The lowest band of a two-dimensional electron in a stepped magnetic field

H = −∂²/∂x² + (−i∂/∂y − A(x))² acts in the continuum plane. The field B = A′ is 2 for x < 0, 0 for 0 < x < 0.5 and 1 for x > 0.5, and A(0) = 0. Enclose E, the bottom of the spectrum.

Bounds are rounded outwards (lower ones down, upper ones up), and the least values of G and the parabolas' minima are rounded down. Gaps come from the printed numbers.

Here A = 2x, 0 and x − 0.5 in turn. For ψ = e^(iky)f(x), the potential for f is (A − k)², with lowest level E(k). The commutator of the two velocities gives H ≥ B ≥ 0. Keeping some kinetic energy, H ≥ −0.19∂²/∂x² + 0.9B, a potential with steps 1.8, 0 and 0.9 whose spectrum starts above 0.848.

From above, take f = 3 + 2x − x² on −1 < x < 3, and 0 elsewhere.
x | ∫f² | ∫f′² | ∫Af² | ∫A²f²
−1 to 0 | 53/15 | 28/3 | −29/15 | 172/105
0 to 0.5 | 2813/480 | 7/6 | 0 | 0
0.5 to 3 | 2375/96 | 65/6 | 8125/384 | 68125/2688
The best k is ⟨A⟩ ≈ 0.5632, with energy 0.6250 + 0.7905 − 0.3172, so E ≤ 1.099.

At k = 0.5, for any continuous F, expanding ∫(f′ + Ff)² ≥ 0 bounds E(k) by the least of G = F′ − F² + (A − 0.5)².
x | F | G | least
below −0.5 | −0.86 + 1.8x | 1.3104 + 1.096x + 0.76x² | 0.915
−0.5 to −0.25 | −0.9 + 1.72x | 1.16 + 1.096x + 1.0416x² | 0.872
−0.25 to 0 | −0.92 + 1.64x | 1.0436 + 1.0176x + 1.3104x² | 0.871
0 to 0.25 | −0.92 + 1.44x | 0.8436 + 2.6496x − 2.0736x² | 0.843
0.25 to 0.5 | −0.79 + 0.92x | 0.5459 + 1.4536x − 0.8464x² | 0.856
0.5 to 0.75 | −0.73 + 0.8x | 1.2671 − 0.832x + 0.36x² | 0.845
0.75 to 1 | −0.79 + 0.88x | 1.2559 − 0.6096x + 0.2256x² | 0.871
1 to 1.25 | −0.79 + 0.88x | 1.2559 − 0.6096x + 0.2256x² | 0.846
1.25 to 1.5 | −0.79 + 0.88x | 1.2559 − 0.6096x + 0.2256x² | 0.844
1.5 to 1.75 | −0.79 + 0.88x | 1.2559 − 0.6096x + 0.2256x² | 0.849
1.75 to 2 | −0.72 + 0.84x | 1.3216 − 0.7904x + 0.2944x² | 0.840
2 to 2.25 | −0.64 + 0.8x | 1.3904 − 0.976x + 0.36x² | 0.878
2.25 to 2.5 | −0.28 + 0.64x | 1.5616 − 1.6416x + 0.5904x² | 0.856
above 2.5 | −1.18 + x | 0.6076 + 0.36x | 1.507
So E(0.5) ≥ 0.840, against an uncertified estimate of 0.926. That is weaker than the commutator bound.

Outside −4 ≤ k ≤ 4, |A − k| ≥ 4 for 0 ≤ x ≤ 0.5. Any zero of A − k then has 2.5 magnetic lengths of uniform field on each side. Cut out with Neumann ends, that oscillator starts above 0.98|B|, and the potential is higher everywhere else, so E(k) ≥ 0.98. In between, E(k) − k² is a minimum of functions linear in k, so it's concave and lies above its chords. Fine step potentials bound E(k) at each node:
k | E(k) ≥ | parabola below E back to the last node (rounded) | its minimum
−4 | 1.999 | – | –
−2 | 1.937 | k² + 5.9690k + 9.8750 | 0.967 at −2.98
−0.8 | 1.409 | k² + 2.3600k + 2.6570 | 1.264 at −1.18
0 | 0.996 | k² + 0.2838k + 0.9960 | 0.975 at −0.14
0.3 | 0.937 | k² − 0.4967k + 0.9960 | 0.934 at 0.25
0.5 | 0.926 | k² − 0.8550k + 1.1035 | 0.920 at 0.43
0.7 | 0.931 | k² − 1.1750k + 1.2635 | 0.918 at 0.59
1 | 0.953 | k² − 1.6267k + 1.5797 | 0.918 at 0.81
1.2 | 0.969 | k² − 2.1200k + 2.0730 | 0.949 at 1.06
1.5 | 0.986 | k² − 2.6433k + 2.7010 | 0.954 at 1.32
2 | 0.997 | k² − 3.4780k + 3.9530 | 0.928 at 1.74
2.5 | 0.999 | k² − 4.4960k + 5.9890 | 0.935 at 2.25
3 | 0.999 | k² − 5.5000k + 8.4990 | 0.936 at 2.75
3.5 | 0.999 | k² − 6.5000k + 11.4990 | 0.936 at 3.25
4 | 0.999 | k² − 7.5000k + 14.9990 | 0.936 at 3.75
The weakest stretch, 0.7 to 1, gives E ≥ 0.918.

Finite elements at k = 0.525 give E ≤ 0.92632. Adding nodes where the bound is weakest, with each E(k) bounded to five places:
nodes | weakest k | lower | gap/max abs(B) | seconds
2 | 0.06 | −15 | 8.0 | 0.9
4 | −1.87 | −2.6 | 1.8 | 1
7 | −0.76 | 0.41 | 0.26 | 2
11 | 3.50 | 0.74 | 0.093 | 3
16 | 0.59 | 0.9186 | 0.0039 | 5
22 | 0.56 | 0.92597 | 1.8e-4 | 7
24 | 0.51 | 0.92620 | 6.0e-5 | 7
With 24 nodes, the parabolas stay above the unrounded upper bound outside [0.5, 0.56], so any minimizing k lies there.

At k = 0.525, ⟨x⟩ ≈ 0.97, ⟨(A − k)²⟩ ≈ 0.417 and E″ ≈ 0.38, and the regions hold 0.0851, 0.1767 and 0.7382 of the state (uncertified). The band dips at least 0.073 below the bulk Landau level 1.